Temple and Schur bounds for Cr₄V as a 5-site fragment of the honeycomb lattice

Sites 1, 3, 4, 5 are Cr³⁺ (s = 3/2); site 2 is V⁴⁺ (s = 1/2). H = Σ J Sᵢ·Sⱼ over 4 bonds (model values, cm⁻¹):
J = 20 on 2–4, 3–4
J = 16 on 1–3, 3–5
Bound E(S), the lowest energy of total spin S, and find the ground state's spin.

Bounds are rounded outwards (lower ones down, upper ones up), and the squared elements w and the terms of Schur's sum are rounded up. Errors and differences come from the printed numbers.

With S(…) summing spins, H is H₀ = 20 S₂·S₄ + 16 S(1,2,4,5)·S₃ plus V = −16 S₂·S₃ + 4 S₃·S₄. If S(2,4), S(1,2,4) and S(1,2,4,5) have spins a, b and c, H₀ has Kambe's levels ε = 10 a(a+1) − 8 c(c+1) + 8 S(S+1) − 75. Piece by piece,
  −16 S₂·S₃ ≥ −16×(1/2)×(3/2) = −12
  4 S₃·S₄ ≥ −4×(3/2)×(3/2 + 1) = −15
So V ≥ −12 − 15 = −27.

By Weyl, a sector's nth level is at least its nth ε − 27; ρ is this bound for n = 2. Its first Kambe state has ⟨H⟩ = η ≥ E, where each bond of V adds J × projection factors × the dot product of the groups it joins. V's squared elements w to other states follow from 6j symbols, and only nonzero ones are listed. Temple gives E ≥ η − Σw/(ρ − η) if η < ρ. The Schur complement gives E ≥ L if L < ρ and Σ w/(ε − 27 − L) ≤ η − L.

S = 5/2, 21 multiplets: (a, b, c) = (1, 5/2, 4) at ε = −145, (2, 5/2, 4) at −105, (2, 7/2, 4) at −105, (1, 3/2, 3) at −81, …
  η = −145 − 16×(−1/16)×(−15/2) + 4×(5/16)×(−15/2) = −161.875, and ρ = −132.
  To (2, 5/2, 4) at −105: w = (−16 − 4)²×2025/7168 < 113.1
  To (2, 7/2, 4) at −105: w = (−16 − 4)²×405/3584 < 45.21
  To (1, 3/2, 3) at −81: w = (−16 − 5×4)²×81/1792 < 58.59
  To (1, 5/2, 3) at −81: w = (−16 − 5×4)²×81/7168 < 14.65
  To (2, 3/2, 3) at −41: w = (−16 − 4)²×27/1792 < 6.027
  To (2, 5/2, 3) at −41: w = (−16 − 4)²×729/50176 < 5.812
  To (2, 7/2, 3) at −41: w = (−16 − 4)²×45/25088 < 0.7175
  Temple: E ≥ −161.875 − 244.1065/29.875 ≥ −170.05.
  Schur: L = −167.67 works, as 113.1/35.67 + 45.21/35.67 + 58.59/59.67 + 14.65/59.67 + 6.027/99.67 + 5.812/99.67 + 0.7175/99.67 ≤ 3.171 + 1.268 + 0.982 + 0.246 + 0.061 + 0.059 + 0.008 = 5.795 ≤ 5.795.

S = 3/2, 20 multiplets: (a, b, c) = (1, 3/2, 3) at ε = −121, (1, 5/2, 3) at −121, (2, 3/2, 3) at −81, (2, 5/2, 3) at −81, …
  η = −121 − 16×(−1/30)×(−6) + 4×(1/6)×(−6) = −128.2. The lowest ε is degenerate, so Weyl's E ≥ −148 stands.

S = 7/2, 16 multiplets: (a, b, c) = (2, 7/2, 5) at ε = −129, (1, 5/2, 4) at −89, (2, 5/2, 4) at −49, (2, 7/2, 4) at −49, …
  η = −129 − 16×(1/10)×(−9) + 4×(3/10)×(−9) = −125.4, and ρ = −116.
  To (1, 5/2, 4) at −89: w = (−16 − 4)²×77/160 = 192.5
  To (2, 5/2, 4) at −49: w = (−16 + 3×4)²×11/160 = 1.1
  To (2, 7/2, 4) at −49: w = (−16 + 3×4)²×11/400 = 0.44
  Temple: E ≥ −125.4 − 194.04/9.4 ≥ −146.05.
  Schur: L = −135.37 works, as 192.5/19.37 + 1.1/59.37 + 0.44/59.37 ≤ 9.939 + 0.019 + 0.008 = 9.966 ≤ 9.97.

Diagonalization certifies −165.0564 ≤ E(5/2) ≤ −165.0563. Errors from that upper end, relative to η − E ≈ −161.875 + 165.0563 = 3.1813, with Schur and Ritz keeping the lowest Kambe states exactly:
  Weyl: ≥ −172 (218%)
  Temple: ≥ −170.05 (157%)
  1 state: ≥ −167.67 (82%), ≤ −161.875 (100%)
  3 states: ≥ −165.25 (6.1%), ≤ −164.42 (20%)
  5 states: ≥ −165.102 (1.4%), ≤ −164.92 (4.3%)
  11 states: ≥ −165.0569 (0.019%), ≤ −165.0536 (0.085%)
Second-order perturbation theory, −161.875 − 113.1/40 − 45.21/40 − 58.59/64 − 14.65/64 − 6.027/104 − 5.812/104 − 0.7175/104 ≈ −167.10, is too low by 64% of η − E.

For other spins Weyl gives E(1/2) ≥ −124 from (1, 1/2, 2), E(9/2) ≥ −84 from (2, 7/2, 5), E(11/2) ≥ 4 from (2, 7/2, 5), and no less for the rest. So S = 5/2 is lowest, by between −148 + 165.0563 = 17.0563 and −128.2 + 165.0564 = 36.8564 cm⁻¹.